Electrons at fillings 2/11, 1/3 and 4/9 of graphene's N = 1 Landau level, with Rytova–Keldysh screening

Spin-polarized electrons on the infinite plane are confined to graphene's N = 1 Landau level, with ν particles per flux quantum. Lengths are in magnetic lengths ℓ, and energies in e²/ℓ. The sheet is polarizable, with screening length 1. The pair potential is v(r) = ∫₀^∞ exp(−z) dz/√(r² + z²), with transform v̂(k) = 2π/(k(1 + k)). The level's form factor is F = 1 − (1/4)x, with x = k². We bound ε, the least interaction energy per particle less the uniform mean field, in this projected model.

Bounds are rounded outwards: lower ones and their terms down, and upper ones (the trial states' energies) up. Gaps and percentages come from the printed numbers.

The guiding centres Rⱼ have a structure factor s = ⟨|Σⱼ exp(ik·Rⱼ)|²⟩/N ≥ 0, averaged over angles and without the mean density's peak. Write x = k² and [f] = ∫s f exp(−x/2) dx. A particle has on average aₘ = 2ν − 2(−1)ᵐ + [Lₘ] ≥ 0 partners of relative angular momentum m, with Laguerre's Lₘ(x). The statistics make aₘ = 0 for even m. With U = (1 − (1/4)x)² v̂/(4π), ε = ε₀ + [U]/2, where ε₀ = −½∫U exp(−x/2) dx = −0.29549, rounded down. Since s ≥ 0, any W ≤ U has [W] ≤ [U]. A certificate is a W whose moment the constraints bound from below. Interval arithmetic proves each inequality for all x > 0.

Those are the pair constraints. For three-fermion operators O, ⟨O†O + OO†⟩ ≥ 0 gives matrix conditions on the same unknowns. T2 is for a pair with odd m and a hole with angular momentum j about it, up to some m + j. Its diagonal is aₘ/4 + [ψ] ≥ 1, where ψ = 2(i!/(i + l)!) xˡ Lᵢ⁽ˡ⁾(x)² exp(−x/2), i = min(m, j) and l = |m − j|. T1 is for three particles, up to some total angular momentum, and starts with 3a₁ + a₃ ≥ 16 − 16/(3ν).

ν = 2/11.
W = 0.1736L₀ + 0.0921L₁ + 0.0465L₂ + 0.0196L₃ + 0.0072L₄ + 0.0023L₅ = 0.3413 − 0.2842x + 0.1715x²/2 − 0.0714x³/6 + 0.0187x⁴/24 − 0.0023x⁵/120 ≤ U

x | 0.5 | 1 | 1.4 | 2 | 4 | 5.4 | 7 | 10
U | 0.3171 | 0.1406 | 0.0818 | 0.0366 | 0 | 0.0079 | 0.0292 | 0.0855
W | 0.2192 | 0.1317 | 0.0817 | 0.0326 | −0.0053 | 0.0078 | 0.0206 | 0.0493

So [W] = 0.2266 − 0.6826ν + 0.0921a₁ + 0.0196a₃ + 0.0023a₅, and ε ≥ −0.29549 + 0.05124 = −0.24425.

ν = 1/3. Use T2 for m = 1 and j = 2, with ψ = x(2 − x)² exp(−x/2). The optimum with pair constraints alone violates it, with a₁/4 + [ψ] = 0.851.
W = 0.09604L₀ + 0.0461575L₁ + 0.01374L₂ + 0.00155L₃ + 0.01083ψ = 0.1574875 − 0.0782875x + 0.01839x²/2 − 0.00155x³/6 + 0.01083ψ ≤ U

x | 0.5 | 1 | 2.4 | 4 | 6.1 | 13.2
U | 0.3171 | 0.1406 | 0.0203 | 0 | 0.0161 | 0.1571
W | 0.1301 | 0.0947 | 0.0202 | −0.0016 | 0.0160 | 0.1565

So [W] = 0.134975 − 0.314975ν + 0.04345a₁ + 0.00155a₃ + 0.01083(a₁/4 + [ψ] − 1), and ε ≥ −0.29549 + 0.01499 = −0.28050.

ν = 4/9.
W = 0.0895L₀ + 0.0398L₁ + 0.017L₂ + 0.0052L₃ = 0.1515 − 0.0894x + 0.0326x²/2 − 0.0052x³/6 ≤ U

x | 0.5 | 1 | 2 | 3 | 4 | 6 | 10 | 15
U | 0.3171 | 0.1406 | 0.0366 | 0.0066 | 0 | 0.0148 | 0.0855 | 0.2004
W | 0.1108 | 0.0775 | 0.0310 | 0.0066 | −0.0008 | 0.0147 | 0.0208 | −0.4470

So [W] ≥ 0.00913 + 0.0242a₁ + 0.0052(3a₁ + a₃ − 4), and ε ≥ −0.29549 + 0.00456 = −0.29093.

Upper bounds come from Hartree–Fock states. Uniform occupation gives νε₀, and each density wave adds its direct energy less its exchange.

State | ν = 2/11 | ν = 1/3 | ν = 4/9
uniform occupation | −0.0537 | −0.0984 | −0.1313
stripes | −0.1975 (period 5.4) | −0.2324 (period 4.6) | −0.2466 (period 4.4)
triangular Wigner crystal | −0.2298 | −0.2535 | −0.2579
triangular crystal of 2-particle bubbles | −0.1673 | −0.2316 | −0.2509
triangular crystal of 3-particle bubbles | – | −0.2012 | −0.2364

Optimized lower bounds follow, first from the pair constraints up to a given m, and last with one group of them left out.

Constraints | ν = 2/11 | ν = 1/3 | ν = 4/9 | Time
s ≥ 0 alone | −0.2955 | −0.2955 | −0.2955 | –
m ≤ 1 | −0.2801 | −0.2911 | −0.2950 | 0.04 s
m ≤ 3 | −0.2517 | −0.2821 | −0.2938 | 0.04 s
m ≤ 5 | −0.2441 | −0.2821 | −0.2923 | 0.05 s
m ≤ 7 | −0.2422 | −0.2821 | −0.2922 | 0.06 s
m ≤ 11 | −0.2420 | −0.2813 | −0.2920 | 0.09 s
m ≤ 15 | −0.2419 | −0.2810 | −0.2919 | 0.2 s
m ≤ 19 | −0.2419 | −0.2809 | −0.2919 | 0.1 s
pairs and T1 to 15 | −0.2419 | −0.2809 | −0.2880 | 0.2 s
pairs and T2 to 4 | −0.2419 | −0.2799 | −0.2916 | 0.1 s
pairs and T2 to 10 | −0.2418 | −0.2755 | −0.2823 | 0.4 s
pairs and T1 to 15 and T2 to 16 | −0.2414 | −0.2739 | −0.2814 | 1.2 s
m ≤ 19 without the statistics' zeros | −0.2419 | −0.2818 | −0.2930 | –
m ≤ 19 without aₘ ≥ 0 | −0.2933 | −0.2938 | −0.2940 | –

With gaps relative to the best trial state's gain over uniform occupation:
At ν = 2/11, −0.2414 ≤ ε ≤ −0.2298 (6.6%); T1 and T2 close 4.1% of the gap that pairs leave.
At ν = 1/3, −0.2739 ≤ ε ≤ −0.2535 (13%); T1 and T2 close 26% of the gap that pairs leave.
At ν = 4/9, −0.2814 ≤ ε ≤ −0.2579 (19%); T1 and T2 close 31% of the gap that pairs leave.

The first amplitudes at the relaxations' optima are uncertified, and 0 means under 0.0005.

m | 1 | 3 | 5 | 7
pseudopotential Vₘ | 0.394 | 0.269 | 0.214 | 0.183
ν = 2/11: aₘ with pair constraints | 0 | 0 | 0 | 0
with T1 and T2 | 0 | 0 | 0 | 0.58
in the best trial state | 0.01 | 0.09 | 0.46 | 1.09
ν = 1/3: aₘ with pair constraints | 0 | 0.38 | 4.95 | 0.90
with T1 and T2 | 0 | 1.51 | 2.27 | 1.17
in the best trial state | 0.28 | 1.40 | 2.08 | 1.52
ν = 4/9: aₘ with pair constraints | 0 | 3.39 | 3.17 | 0
with T1 and T2 | 0.37 | 2.91 | 2.10 | 1.16
in the best trial state | 0.83 | 2.31 | 2.05 | 1.29